Entropy of a five-state model with exclusions on the square lattice

Each site of the infinite square lattice is in one of the states a, b, c, d, e. Nearest neighbours must form one of the pairs aa, ab, ac, bb, bd, cc, ce, in either order. All allowed configurations have weight 1. Bound κ = lim Z^(1/N), where Z sums these weights on a rectangle of N sites with free boundaries. The entropy per site is ln κ.

Bounds are rounded outwards (lower ones down, upper ones up), and the gaps between them come from the printed numbers.

Let λₙ and μₙ be the growth factors of Z per row on an open strip and on a cylinder, with rows of n sites. Building Z column by column instead uses a matrix S that is symmetric, because the weights are mirror symmetric. Rayleigh's principle for S, with half of a strip as trial vector, gives κ^(n−m) ≥ λₙ/λₘ for odd m < n, and tr Sⁿ gives κⁿ ≤ μₙ for even n (Calkin–Wilf).

Each growth factor is the top eigenvalue of a transfer matrix T. Rows equivalent under spatial symmetry or exchanging b with c and d with e form one class. Entry (i, j) sums the weights of all rows of class j that can follow one of class i. Rows that are forbidden, or that nothing can follow, are left out.

Strip of 1, on a, b, d: T = [1 2 0; 1 1 1; 0 1 0] has the characteristic factor x² − 3x + 1, so λ₁ = (3 + √5)/2 ≈ 2.6180.
Strip of 2, on aa, ab, bb, bd: T = [1 4 2 0; 1 3 1 1; 1 2 1 2; 0 1 1 1] has the characteristic factor x⁴ − 6x³ + x² + 8x − 2, so λ₂ ≈ 5.5747. Closing it changes nothing, so μ₂ = λ₂.
Strip of 3, on aaa, aab, aba, abb, abd, bab, bac, bbb, bbd, bdb, dbd: T = [1 4 2 4 0 2 2 2 0 0 0; 1 3 2 3 1 1 1 1 1 0 0; 1 4 1 2 0 2 2 1 0 1 0; 1 3 1 2 1 1 1 1 1 1 0; 0 1 0 1 0 1 1 1 0 1 0; 1 2 2 2 2 1 0 1 2 0 1; 1 2 2 2 2 0 1 0 0 0 0; 1 2 1 2 2 1 0 1 2 1 1; 0 1 0 1 0 1 0 1 1 1 0; 0 0 1 2 2 0 0 1 2 0 1; 0 0 0 0 0 1 0 1 0 1 0] maps (44, 34, 35, 30, 13, 29, 24, 28, 12, 15, 6) to (532, 412, 424, 362, 160, 355, 292, 335, 148, 179, 72), so 179/15 ≤ λ₃ ≤ 148/12. Numerically, λ₃ ≈ 12.115.
Cylinder of 3, on aaa, aab, abb, bbb, bbd: T = [1 6 6 2 0; 1 5 4 1 1; 1 4 3 1 2; 1 3 3 1 3; 0 1 2 1 2] maps (49, 38, 33, 31, 15) to (537, 417, 361, 338, 165), so 338/31 ≤ μ₃ ≤ 165/15. Numerically, μ₃ ≈ 10.957.
Cylinder of 4, on aaaa, aaab, aabb, abab, abac, abbb, abdb, bbbb, bbbd, bdbd: T = [1 8 8 4 4 8 0 2 0 0; 1 7 6 3 3 5 1 1 1 0; 1 6 5 2 2 4 2 1 2 0; 1 6 4 3 2 4 2 1 2 1; 1 6 4 2 3 2 2 0 0 0; 1 5 4 2 1 4 3 1 3 1; 0 1 2 1 1 3 2 1 2 1; 1 4 4 2 0 4 4 1 4 2; 0 1 2 1 0 3 2 1 3 1; 0 0 0 1 0 2 2 1 2 1] maps (56, 44, 37, 38, 31, 34, 17, 33, 16, 9) to (1318, 1029, 878, 888, 739, 808, 397, 775, 382, 214), so 397/17 ≤ μ₄ ≤ 382/16. Numerically, μ₄ ≈ 23.580.

Each eigenvalue lies between a Rayleigh quotient and the largest ratio (Tv)ᵢ/vᵢ of a positive vector (Collatz–Wielandt), and what follows uses those enclosures unrounded, or the exact values. The table takes the best m, and gives the least gap so far in ln κ over the entropy, Δ ≈ 0.781 per site. The time at n = 5 includes finding μ₅.
n | m | κ ≥ | κ ≤ | gap/Δ | time
2 | 1 | 2.1293 | 2.3611 | 13% | <0.01 s
3 | 1 | 2.1511 | – | 12% | <0.01 s
4 | 3 | 2.1798 | 2.2037 | 1.4% | 0.01 s
5 | 3 | 2.1805 | – | 1.4% | 0.06 s
6 | 5 | 2.1815 | 2.1873 | 0.34% | 0.4 s
7 | 5 | 2.1816 | – | 0.33% | 0.4 s
8 | 7 | 2.1817 | 2.1836 | 0.11% | 14 s

Altogether 0.78010 ≤ ln κ ≤ 0.78098. With activities exp(∓0.1) for state a, μ₈ gives κ ≤ 2.0760 and κ ≤ 2.3051. By convexity, with κ ≥ 2.1817, its share ρ of the sites obeys 0.496 ≤ ρ ≤ 0.551.